29 free fermions in a floor plan of six rectangles

· A B C D
E F · · ·

The lettered columns are 1, 1, 2, 3 and 3 wide, and the rows, from the top, 1 and 1 high. Spinless fermions fill the lowest 29 levels λₙ of the continuum −∇² in their union, which has hard walls. Bound each level and the total energy. Which level is sin πx sin πy?

Bounds are rounded outwards (lower ones down, upper ones up). Gaps and percentages come from the printed bounds.

With area 11, the Li–Yau bound on the sum is 2π×29²/11 ≥ 480.3. Cutting the region into rectangles, and freeing each side that isn't entirely wall, lowers every level. A rectangle's levels are π² times the sum of (half-waves/length)² along x and y:

piece | size | hard on | levels/π²
A | 1×1 | left, top | (1/2)² + (1/2)² = 1/2; (1/2)² + (3/2)² = 5/2; (3/2)² + (1/2)² = 5/2; too high: (3/2)² + (3/2)² = 9/2
BCD | 8×1 | right, bottom, top | (1/16)² + 1 = 257/256; (3/16)² + 1 = 265/256; (5/16)² + 1 = 281/256; (7/16)² + 1 = 305/256; (9/16)² + 1 = 337/256; (11/16)² + 1 = 377/256; (13/16)² + 1 = 425/256; (15/16)² + 1 = 481/256; (17/16)² + 1 = 545/256; (19/16)² + 1 = 617/256; (21/16)² + 1 = 697/256; (23/16)² + 1 = 785/256; (25/16)² + 1 = 881/256; (27/16)² + 1 = 985/256; (1/16)² + 2² = 1025/256; (3/16)² + 2² = 1033/256; (5/16)² + 2² = 1049/256; (7/16)² + 2² = 1073/256; (29/16)² + 1 = 1097/256; (9/16)² + 2² = 1105/256; too high: (11/16)² + 2² = 1145/256
EF | 2×1 | left, right, bottom | (1/2)² + (1/2)² = 1/2; 1 + (1/2)² = 5/4; (1/2)² + (3/2)² = 5/2; (3/2)² + (1/2)² = 5/2; 1 + (3/2)² = 13/4; 2² + (1/2)² = 17/4; too high: (3/2)² + (3/2)² = 9/2

Hard partitions raise every level:

piece | size | levels/π²
ABCD | 9×1 | (1/9)² + 1 = 82/81; (2/9)² + 1 = 85/81; (1/3)² + 1 = 10/9; (4/9)² + 1 = 97/81; (5/9)² + 1 = 106/81; (2/3)² + 1 = 13/9; (7/9)² + 1 = 130/81; (8/9)² + 1 = 145/81; 1 + 1 = 2; (10/9)² + 1 = 181/81; (11/9)² + 1 = 202/81; (4/3)² + 1 = 25/9; (13/9)² + 1 = 250/81; (14/9)² + 1 = 277/81; (5/3)² + 1 = 34/9; (1/9)² + 2² = 325/81; (2/9)² + 2² = 328/81; (1/3)² + 2² = 37/9; (16/9)² + 1 = 337/81; (4/9)² + 2² = 340/81; (5/9)² + 2² = 349/81; (2/3)² + 2² = 40/9; (17/9)² + 1 = 370/81; (7/9)² + 2² = 373/81; (8/9)² + 2² = 388/81; too high: 1 + 2² = 5
EF | 2×1 | (1/2)² + 1 = 5/4; 1 + 1 = 2; (3/2)² + 1 = 13/4; (1/2)² + 2² = 17/4; too high: 1 + 2² = 5

Crouzeix–Raviart levels μₙ on triangles of diameter at most h give 1/λₙ ≤ 1/μₙ + (0.1893h)² (Liu). This proves λ₃₄ ≥ 50, which lets the Lehmann–Goerisch method turn 33 piecewise polynomial Ritz functions into lower bounds. Level by level, there are four lower bounds and two upper ones:

n | ≥ cut | ≥ enclosing 10×2 box | ≥ Liu | ≥ Lehmann | ≤ Ritz | ≤ partitioned
1 | 4.93 | 2.56 | 8.48 | 8.5848 | 8.5849 | 10.00
2 | 4.93 | 2.86 | 9.97 | 10.0168 | 10.0169 | 10.36
3 | 9.90 | 3.35 | 10.38 | 10.4356 | 10.4357 | 10.97
4 | 10.21 | 4.04 | 10.99 | 11.0614 | 11.0615 | 11.82
5 | 10.83 | 4.93 | 11.73 | 11.8102 | 11.8103 | 12.34
6 | 11.75 | 6.02 | 12.62 | 12.7213 | 12.7215 | 12.92
7 | 12.33 | 7.30 | 13.80 | 13.9126 | 13.9127 | 14.26
8 | 12.99 | 8.78 | 15.24 | 15.3730 | 15.3731 | 15.85
9 | 14.53 | 9.96 | 16.82 | 16.9841 | 16.9842 | 17.67
10 | 16.38 | 10.26 | 18.17 | 18.3379 | 18.3380 | 19.74
11 | 18.54 | 10.46 | 19.53 | 19.7392 | 19.7393 | 19.74
12 | 21.01 | 10.75 | 21.56 | 21.8223 | 21.8224 | 22.06
13 | 23.78 | 11.44 | 23.92 | 24.2606 | 24.2608 | 24.62
14 | 24.67 | 12.33 | 26.53 | 26.8866 | 26.8867 | 27.42
15 | 24.67 | 12.33 | 28.39 | 28.7935 | 28.7938 | 30.47
16 | 24.67 | 13.42 | 29.55 | 30.0737 | 30.0740 | 32.08
17 | 24.67 | 14.40 | 31.35 | 31.9073 | 31.9077 | 33.76
18 | 26.87 | 14.70 | 33.09 | 33.6923 | 33.6928 | 37.29
19 | 30.26 | 16.18 | 36.05 | 36.7913 | 36.7919 | 39.61
20 | 32.07 | 16.67 | 38.36 | 39.1941 | 39.1954 | 39.97
21 | 33.96 | 17.86 | 38.97 | 39.6538 | 39.6551 | 40.58
22 | 37.97 | 19.14 | 39.40 | 40.1208 | 40.1220 | 41.07
23 | 39.51 | 19.73 | 40.02 | 40.7888 | 40.7897 | 41.43
24 | 39.82 | 21.81 | 40.42 | 41.2450 | 41.2472 | 41.95
25 | 40.44 | 21.81 | 41.17 | 41.9965 | 41.9985 | 42.53
26 | 41.36 | 22.30 | 42.34 | 43.2148 | 43.2179 | 43.87
27 | 41.94 | 22.60 | 43.63 | 44.6221 | 44.6254 | 45.09
28 | 42.29 | 23.09 | 43.71 | 44.6886 | 44.6926 | 45.45
29 | 42.60 | 23.78 | 45.14 | 46.1774 | 46.1862 | 47.28

Below, bracketing sums the cut and partitioned columns, and the finer Liu row and the last row sum theirs. The other rows are separate runs. Rows with a polynomial degree use Lehmann–Goerisch and Ritz, on meshes that are plain or graded towards the re-entrant corners. Liu's totals are compared with the last upper bound.

method | size | total ≥ | total ≤ | gap/upper | time
bracketing | 3 and 2 pieces | 719 | 833 | 14% | –
Liu, h = 0.38 | 824 edges | 639.2 | – | 21% | 0.2 s
Liu, h = 0.094 | 13664 edges | 791.3 | – | 1.7% | 3.5 s
degree 2 | 249 functions | no bound, as Ritz value 33 is 54.68 | 841.5 | – | 20 ms
degree 3 | 589 functions | 728 | 809 | 10% | 90 ms
degree 3, graded | 793 functions | 748 | 808 | 7.4% | 0.1 s
degree 5, graded | 2861 functions | 804.906 | 804.939 | 0.0041% | 0.5 s

The function sin πx sin πy vanishes on every grid line, so 2π² = 19.739… is an exact level. Only the enclosure of λ₁₁ contains it, so it is that level, and simple. It has 11 nodal domains, which is all that Courant's theorem allows.